Weighted clusters for the spin-1/2 Heisenberg model on a bond-depleted body-centred cubic lattice, J = (1, 1)

Spins 1/2 sit on an infinite body-centred cubic lattice with 1/4 of its bonds removed. Its 3D cell has two sites (A, B), and B(0,0,1) is B shifted by (0,0,1) cells. Each cell's six bonds form two symmetry classes:
class 1, J₁ = 1: A–B, A–B(0,0,1), A–B(−1,−1,0), A–B(−1,−1,1) (making sheets)
class 2, J₂ = 1: A–A(1,0,0), A–A(0,1,0) (making sheets)
H = Σ J Sᵢ·Sⱼ counts each bond once, with ħ = 1. Bound the ground-state energy per site, e.

Bounds are rounded outwards (lower ones down, upper ones up), and a tiny safety margin can shift even round values. Gaps and percentages come from the printed numbers.

Let c₁, c₂ be the means of ⟨S·S⟩ over each class. Then e = 2c₁ + c₂. Adding angular momenta shows 4c₁ ≥ −3/2 on a four-arm star (A, B, B(0,0,1), B(−1,−1,0), B(−1,−1,1)) and 4c₁ + 4c₂ ≥ −5/2 on an eight-arm star. Multiplying by 0.25 and 0.25 and summing gives e ≥ −1.0000.

Any state bounds e from above. These repeat a unit along the given cell vectors, perhaps with commuting or disjoint gates on top, so that interval arithmetic can evaluate them on the infinite lattice.
optimized unit | repeated by | e ≤
four unentangled spins | (1,1,0) (1,−1,0) (0,0,1) | −0.75 + 10⁻⁶
four spins with 12 commuting gates exp(−iθSᶻSᶻ), one a bond, in local axes | (1,1,0) (1,−1,0) (0,0,1) | −0.8737
one 16-site cluster | (2,2,0) (1,−1,1) (1,−1,−1) | −0.8215
one 16-site cluster joined by four 4-site gates | (2,2,0) (1,−1,1) (1,−1,−1) | −0.8572

For Anderson's cluster bound, spread one cell's total couplings, 4 for c₁ and 2 for c₂, over the matching terms in a cluster, to make an operator W. Averaged over its symmetry copies, ⟨W⟩ = 2e in the ground state, so e ≥ λ/2 for its lowest eigenvalue λ. The weights can be tuned, and other terms added with weights that cancel over equivalent places, since neither changes that average. These are six of 50 clusters tried with tuned weights, each the best trade-off of bound and simplicity in its size range, except V, picked as a weaker contrast:
I, a class-1 square with two of its 14 neighbours: A, B, A(1,1,0), B(0,0,1), A(1,0,0), A(0,1,0)
II, a class-1 square with four of its 14 neighbours: A, B, A(1,1,0), B(0,0,1), A(1,0,0), A(0,1,0), B(1,1,0), B(−1,−1,0)
III, A with its eight neighbours and two further sites: A, A(1,0,0), A(−1,0,0), A(0,1,0), A(0,−1,0), A(1,1,0), A(−1,−1,0), B, B(0,0,1), B(−1,−1,0), B(−1,−1,1)
IV, A with its eight neighbours and four further sites: A, B, B(0,0,1), B(−1,−1,0), B(−1,−1,1), A(1,1,0), A(−1,−1,0), A(0,0,1), A(0,0,−1), A(1,0,0), A(−1,0,0), A(0,1,0), A(0,−1,0)
V, B with its four neighbours and eight further sites: B, A, A(0,0,−1), A(1,1,0), A(1,1,−1), B(1,1,0), B(−1,−1,0), B(0,0,1), B(0,0,−1), A(1,0,0), A(0,1,0), A(1,0,−1), A(0,1,−1)
VI, a class-1 square with ten of its 14 neighbours and two further sites: A, B, A(1,1,0), B(0,0,1), A(1,0,0), A(0,1,0), A(−1,0,0), A(0,−1,0), A(2,1,0), A(1,2,0), A(−1,−1,0), A(2,2,0), B(1,1,0), B(−1,−1,0), B(1,1,1), B(−1,−1,1)

The table has certified lower bounds on e, with the number of free weights in brackets. The gap is from a row's best bound to the best trial state's energy, relative to that energy's magnitude, 0.8737.
cluster | sites | bonds by class | equal weights | tuned weights | added pair terms | added four-site terms | gap | seconds
I | 6 | 4+4 | −1.1615 | none free | none free | none free | 33% | <0.1
II | 8 | 6+4 | −1.0481 | −1.0479 (2) | −1.0479 (3) | −1.0479 (8) | 20% | 0.3
III | 11 | 8+8 | −1.0419 | −0.9577 (2) | −0.9574 (3) | −0.9574 (8) | 9.6% | 0.4
IV | 13 | 12+8 | −1.0595 | −0.9552 (3) | −0.9549 (4) | −0.9549 (9) | 9.3% | 1
V | 13 | 12+8 | −1.0269 | −1.0200 (2) | −1.0100 (4) | −1.0099 (9) | 16% | 1
VI | 16 | 12+12 | −1.0091 | −0.9511 (4) | −0.9371 (13) | not run | 7.3% | 12
On VI, tuned weights close 43% of the gap from −1.0091 and added pair terms 10%. The 11 sites of III beat the 13 of V by 0.0525.

Number the sites of IV from 1 to 13. Each row's terms share its weight evenly.
for | terms | equal weight | mean in a ground state of that W | tuned weight
c₁ | 1–2, 1–3, 1–4, 1–5 | 4/3 | −0.295 | 3.6
c₁ | 2–6, 3–6, 4–7, 5–7 | 4/3 | −0.340 | 0.2
c₁ | 2–9, 3–8, 4–9, 5–8 | 4/3 | −0.453 | 0.2
c₂ | 1–10, 1–11, 1–12, 1–13 | 1 | −0.292 | 2.1
c₂ | 6–10, 6–12, 7–11, 7–13 | 1 | −0.376 | −0.1
Equal weights let c₁ be −0.453 on 2–9 but −0.295 on the equivalent 1–2. Tuning gives these two terms the weights 0.050 and 0.90, and both means become −0.342 in a mixture of the tuned W's lowest states. For total Sᶻ = 1/2, 3/2, 5/2, 7/2, 9/2, W's lowest levels are −1.9105, −1.9105, −1.8909, −1.8610, −1.8080, and no other sector goes below the least of them. With these rounded weights, interval Cholesky factorization proves W ≥ −1.9106, so e ≥ −0.9553. The table's −0.9552 comes from a separate certificate, with the weights tuned to seven decimals.

That optimum still tells apart operators that the lattice makes equivalent. Added terms equalize the set below.
added terms | mean beforehand | weight
S·S on 1–6, 1–7 | 0.246 | −0.42
S·S on 10–13, 11–12 | 0.247 | 0.42
The five earlier weights are now 3.62, 0.17, 0.21, 2.05, −0.05. With this rounding, W ≥ −1.9097, so e ≥ −0.9549, a gain of 0.0004.

The best lower bound is the table's entry for VI with added pair terms, whose certificate isn't printed. So −0.9371 ≤ e ≤ −0.8737, which is 0.1237 to 0.1871 below the unentangled state's −0.75. Quantum Monte Carlo on 1200 sites at temperature 1/40 gives an uncertified −0.8874 ± 0.0001, 78% of the way from the lower bound to the upper.
uncertified mean | optimum of cluster VI | best trial state | difference × coefficient in e
c₁ | −0.3380 | −0.3034 | 0.0692
c₂ | −0.2610 | −0.2670 | −0.0060
The last column adds up to 0.0632, which differs from cluster VI's gap of 0.0634 owing to rounding.

Retuning cluster IV, without added terms, at other values of J₂ gives these bounds, beside its uncertified means:
J₂ | e ≥ | c₁ | c₂
0.25 | −0.7782 | −0.37 | −0.18
0.5 | −0.8297 | −0.36 | −0.23
0.75 | −0.8896 | −0.35 | −0.25
1.25 | −1.0248 | −0.33 | −0.29
1.5 | −1.0976 | −0.33 | −0.30
2 | −1.2501 | −0.31 | −0.31
Used as a trial state at another J₂, the original ground state has energy e + (c₂)(J₂ − 1), which can't be below that row's bound. Since e ≤ −0.8737, J₂ = 2 gives c₂ ≥ (−1.2501 + 0.8737)/1 ≥ −0.377 and J₂ = 0.25 gives c₂ ≤ (−0.7782 + 0.8737)/(−0.75) ≤ −0.127.